Frustrating spins 3/2 on a pentagonal bipyramid

All 7 sites have spin s = 3/2. H = Σ J Sᵢ·Sⱼ over 15 bonds:
J = 3 on 1–6, 1–7, 2–6, 2–7, 5–6, 5–7
J = 2 on 2–3, 4–5
J = x on 1–2, 1–5, 3–4, 3–6, 3–7, 4–6, 4–7
As x rises from 0, bound the first point x* at which the ground state's total spin changes.

Bounds are rounded outwards (lower ones down, upper ones up), and the intercepts and slopes of the states' lines are rounded up. Percentages come from the printed bounds.

Write H = A + xB. For x ≤ 0, Lieb–Mattis applies to the sublattices {1,2,5} and {3,4,6,7}, of spins 3×3/2 = 9/2 and 4×3/2 = 6, so S = 3/2. Let E be the lowest energy with S = 3/2, and F that of the other 10 sectors. Certified diagonalization (0.2 s) gives, at x = 0:
S | multiplets | energy ≥ | slope ⟨B⟩ ≤
1/2 | 210 | −57.577 | 8.885
3/2 | 364 | −59.612 | 14.680
5/2 | 426 | −56.765 | 13.579
7/2 | 400 | −52.508 | 12.178
9/2 | 315 | −46.549 | 10.488
The 6 sectors left out have energy ≥ −38.045.

Split B into solvable pieces, with S(…) summing spins:
  0.5 S(3,4)·S(6,7) ≥ −0.5×3×(3 + 1) = −6
  S₁·S(2,5) ≥ −(3/2)×(3 + 1) = −6
  0.25 S(3,4,6)² ≥ 0.25×(1/2)×(3/2) = 0.1875; likewise S(3,4,7)²
Pairs in several pieces get their full J: 2×0.5 = 1 on 3–4, 3–6 (and pairs equivalent by symmetry). Subtract the squares' s(s+1) terms, 1.5×3.75 = 5.625. So B ≥ −6 − 6 + 2×0.1875 − 5.625 = −17.25. By Weyl, F ≥ −57.577 − 17.25x while E's state at x = 0 gives E ≤ −59.611 + 14.68x, so x* ≥ 2.034/31.93 ≥ 0.0637.

E and F are concave, so they lie above their chords and below their states' lines ⟨A⟩ + x⟨B⟩. The spin holds while one of E's lines is under F's chords, and has changed once one of F's lines is under E's chords. A coarse scan first finds the spin changed at x = 1, so start there.
x = 1: E ≥ −50.741 with line −51.01 + 0.27x, and F ≥ −51.179 (S = 1/2) with line −54.112 + 2.935x.
  −59.611 + 14.68x minus F's chord is −2.034 at 0 and 6.248 at 1, so x* ≥ 1×2.034/8.282 ≥ 0.24.
  −54.112 + 2.935x minus E's chord is 5.5 at 0 and −0.436 at 1, so x* ≤ 1×5.5/5.936 ≤ 0.93.
x = 0.5: E ≥ −52.517 with line −59.217 + 13.402x, and F ≥ −53.269 (S = 1/2) with line −57.4 + 8.264x.
  −59.217 + 13.402x minus F's chord is −1.64 at 0 and 0.753 at 0.5, so x* ≥ 0.5×1.64/2.393 ≥ 0.342.
  −57.4 + 8.264x minus E's chord is 2.212 at 0 and −0.751 at 0.5, so x* ≤ 0.5×2.212/2.963 ≤ 0.374.
x = 0.35: E ≥ −54.577 with line −59.476 + 14x, and F ≥ −54.528 (S = 1/2) with line −57.503 + 8.504x.
  [0, 0.35] is safe: at worst, at 0.35, −54.576 < −54.528.
  −59.476 + 14x minus F's chord is −0.048 at 0.35 and 0.793 at 0.5, so x* ≥ 0.35 + 0.15×0.048/0.841 ≥ 0.3585.
  −57.503 + 8.504x minus E's chord is 0.0504 at 0.35 and −0.734 at 0.5, so x* ≤ 0.35 + 0.15×0.0504/0.7844 ≤ 0.3597.
x = 0.36: E ≥ −54.4369 with line −59.4659 + 13.9699x, and F ≥ −54.4423 (S = 1/2) with line −57.4984 + 8.4896x.
  −59.4659 + 13.9699x minus F's chord is −0.048435 at 0.35 and 0.005564 at 0.36, so x* ≥ 0.35 + 0.01×0.048435/0.053999 ≥ 0.3589.
  −57.4984 + 8.4896x minus E's chord is 0.04996 at 0.35 and −0.005244 at 0.36, so x* ≤ 0.35 + 0.01×0.04996/0.055204 ≤ 0.3591.

So 0.3589 ≤ x* ≤ 0.3591. The width is 0.056% of the lower end, and Weyl's bound reached 18% of that end. To first order in x, S = 1/2 would cross at (−57.577 + 59.612)/(14.68 − 8.885) ≈ 0.351. Classical spins start to cant near 0.369. Further diagonalization finds a ground state with S = 1/2 at x = 0.36 and 1; S = 3/2 at x = 2 and 3; S = 1/2 at x = 4 and 6; S = 3/2 at x = 10 and 20.